Finite-size gap criteria for a 4-state chain with a matrix-product ground state

On an infinite chain with the states |0⟩, |1⟩, |2⟩, |3⟩, Ω has amplitudes ⋯A(s₁)A(s₂)⋯, where
A(0) = [[1,−2], [1,1]]
A(1) = [[2,1], [−1,0]]
A(2) = [[2,−2], [2,0]]
A(3) = [[1,−2], [1,−1]]
In H = Σhᵢ, each h projects 2 adjacent sites on the kernel of their density matrix in Ω. Bound the bulk gap Δ.

All bounds are rounded outwards (lower ones down, upper ones up). The percentage width comes from the printed bounds, as does the percentage after “at least”, which is rounded down.

The entries of A(s₁)A(s₂) give the 2-site states that occur in Ω:
(1,1): −|00⟩ + 4|01⟩ − 2|02⟩ − |03⟩ + 3|10⟩ + 3|11⟩ + 6|12⟩ + 3|13⟩ + 6|21⟩ − |30⟩ + 4|31⟩ − 2|32⟩ − |33⟩
(1,2): −4|00⟩ + |01⟩ − 2|02⟩ − 3|10⟩ + 2|11⟩ − 4|12⟩ − 5|13⟩ − 6|20⟩ + 2|21⟩ − 4|22⟩ − 2|23⟩ − 4|30⟩ + |31⟩ − 2|32⟩
(2,1): 2|00⟩ + |01⟩ + 4|02⟩ + 2|03⟩ − |10⟩ − 2|11⟩ − 2|12⟩ − |13⟩ + 2|20⟩ + 4|21⟩ + 4|22⟩ + 2|23⟩ + 3|31⟩
(2,2): −|00⟩ + |01⟩ − 2|02⟩ − 3|03⟩ + 2|10⟩ − |11⟩ + 2|12⟩ + 2|13⟩ − 4|20⟩ + 2|21⟩ − 4|22⟩ − 4|23⟩ − 3|30⟩ + |31⟩ − 2|32⟩ − |33⟩
They span 4 of 16 dimensions. Products of length 1 span all 2×2 matrices and 2 sites have exactly 4 zero-energy states. So on any longer stretch those differ only by their end indices, and Ω is the infinite chain's only one. The range of h is the orthogonal complement, spanned by these vectors:
|00⟩ + |02⟩ + |11⟩ − |22⟩
|03⟩ − |23⟩ + |30⟩ − |32⟩
|00⟩ − |02⟩ − |20⟩ + |22⟩ + |33⟩
|00⟩ − |03⟩ − |10⟩ + |12⟩ − |13⟩
|00⟩ − |22⟩ + |23⟩ − |32⟩ + |33⟩
|01⟩ − |02⟩ + |03⟩ − |11⟩ − |21⟩ + |31⟩
|01⟩ − |02⟩ − |10⟩ − |11⟩ + |30⟩ − |33⟩
|02⟩ − |10⟩ + |11⟩ + |13⟩ − |23⟩ + |33⟩
|03⟩ − |10⟩ + |13⟩ + |20⟩ − |22⟩ − |30⟩
|10⟩ − |20⟩ + |22⟩ + |23⟩ − |30⟩ − |31⟩
|00⟩ + |01⟩ − |03⟩ − |13⟩ + |20⟩ − |22⟩ + |33⟩
|03⟩ − |11⟩ + |12⟩ − |13⟩ + |21⟩ − |22⟩ + |30⟩ − |31⟩

H² is H plus anticommutators, and only those of overlapping terms can be negative. Projectors obey {h₁,h₂} ≥ −c(h₁ + h₂), where c² is the largest eigenvalue x < 1 of h₁h₂. Its distinct blocks with such an x above 0:
On the 64 states connected to |000⟩ h₁ and h₂ have ranks 48 and 48; x = 0.732
So c ≤ 0.856: H² ≥ (1 − 2c)H has coefficient −0.712 and fails.

Finite-size criteria. Let εₘ be the least nonzero level of m consecutive terms. Here ε₄ ≥ 0.0985, so for weights wⱼ the translates of (Σwⱼhⱼ)² sum to at least ε₄(Σwⱼ)²H/4, by Cauchy–Schwarz. That sum counts the products of terms n apart with weight qₙ = Σwⱼwⱼ₊ₙ. Compared with q₁H², it lacks only products of commuting terms, which are ≥ 0, and h² = h bounds its excess.
Knabe's flat weights: w = (1, 1, 1, 1), q = (4, 3, 2, 1), so 3H² + H ≥ (4²/4)·0.0985H, which is empty unless ε₄ > 1/4.
Gosset and Mozgunov's j(m + 1 − j): w = (2, 3, 3, 2), q = (26, 21, 12, 4), so 21H² + 5H ≥ (10²/4)·0.0985H, which is empty unless ε₄ > 1/5.

The transfer map E(X) = ΣA(s)XA(s)ᵀ is [[10,−6,−6,13], [4,0,−9,0], [4,−9,0,0], [7,0,0,2]] on X₁₁,X₁₂,X₂₁,X₂₂. From (x − 9)(x − 15)(x² + 12x + 49) = 0 its top eigenvalue is λ = 15, with left eigenvector L = [[4,−1], [−1,4]] and right R = [[78,13], [13,42]]. The next in modulus is 9, so the correlation length is 1.96.

One site has density matrix [[466,−139,512,272], [−139,758,−8,−59], [512,−8,744,404], [272,−59,404,302]]/2270. A single mode Σₓe^(ikx)(Oₓ − ⟨O⟩)Ω is orthogonal to Ω, so Δ is at most its energy f/S, where f and S are the Fourier sums over all x of ⟨O₀†HOₓ⟩ and of the connected Cₓ = ⟨O₀†Oₓ⟩. Cₓ and S come from unrounded values. The 9 best distinct bounds from the |s⟩⟨t|, with k the best multiple of π/2 or π/3 for each O:
O | ⟨O⟩ | C₀, C₁, C₂ | f | k | S | Δ ≤
|0⟩⟨1| | −0.0612 | 0.330, 0.0244, 0.0246 | 0.419 + 0.00626 cos k | 0 | 0.498 | 0.854
|1⟩⟨0| | −0.0612 | 0.202, 0.0244, 0.0246 | 0.1396 + 0.01447 cos k | 0 | 0.3696 | 0.417
|1⟩⟨1| | 0.334 | 0.222, −0.0428, 0.0445 | 0.140 + 0.0191 cos k | π | 0.477 | 0.254
|1⟩⟨2| | −4/1135 | 0.328, 0.0668, 0.0233 | 0.2757 + 0.04598 cos k | 0 | 0.6142 | 0.524
|1⟩⟨3| | −59/2270 | 0.132, 0.0138, 0.00454 | 0.1281 + 0.008905 cos k | 0 | 0.1910 | 0.718
|2⟩⟨1| | −4/1135 | 0.334, 0.0668, 0.0233 | 0.3376 + 0.01388 cos k | 0 | 0.6203 | 0.567
|2⟩⟨2| | 0.328 | 0.220, −0.0313, 0.0132 | 0.2995 − 0.001223 cos k | π | 0.3136 | 0.959
|2⟩⟨3| | 0.178 | 0.101, −0.0143, 0.0133 | 0.1290 − 0.006338 cos k | π | 0.1633 | 0.829
|3⟩⟨3| | 0.133 | 0.115, −0.0133, 0.00893 | 0.170 − 0.00680 cos k | π | 0.171 | 1.04
Optimizing a plane wave of one tensor B that replaces the A's on 1, 2, 3, 4 sites (12, 48, 192, 768 parameters, 3 s) gives Δ ≤ 0.0661, 0.0626, 0.0616, 0.0614 at k = 0.

The lower bounds from each length follow, but no length makes a finite-size criterion positive. A semidefinite program also finds a γ for which H² − γH splits into positive m-term pieces and positive distant products, so Δ ≥ γ.
m | largest matrix | εₘ ≥ | unknowns in the program | γ | seconds
2 | 64 | 0.1443 | 78 | fails (≈ −0.022) | 0.04
3 | 256 | 0.1230 | 1830 | 0.0378 | 4
4 | 1024 | 0.0985 | – | not run | 1

So 0.0378 ≤ Δ ≤ 0.0614, a width of 38% of the upper bound. The level ε₄ exceeds Δ by at least 60%.

Multiplying A(0) by t and rebuilding h gives these brackets, from γ on 3 terms and B on 3 sites:
t | correlation length | Δ
1/3 | 1.52 | 0.0371 to 0.0445
1/2 | 1.58 | 0.0511 to 0.0598
1 | 1.96 | 0.0378 to 0.0616
2 | 3.33 | 0 to 0.0244
3 | 5.47 | 0 to 0.00806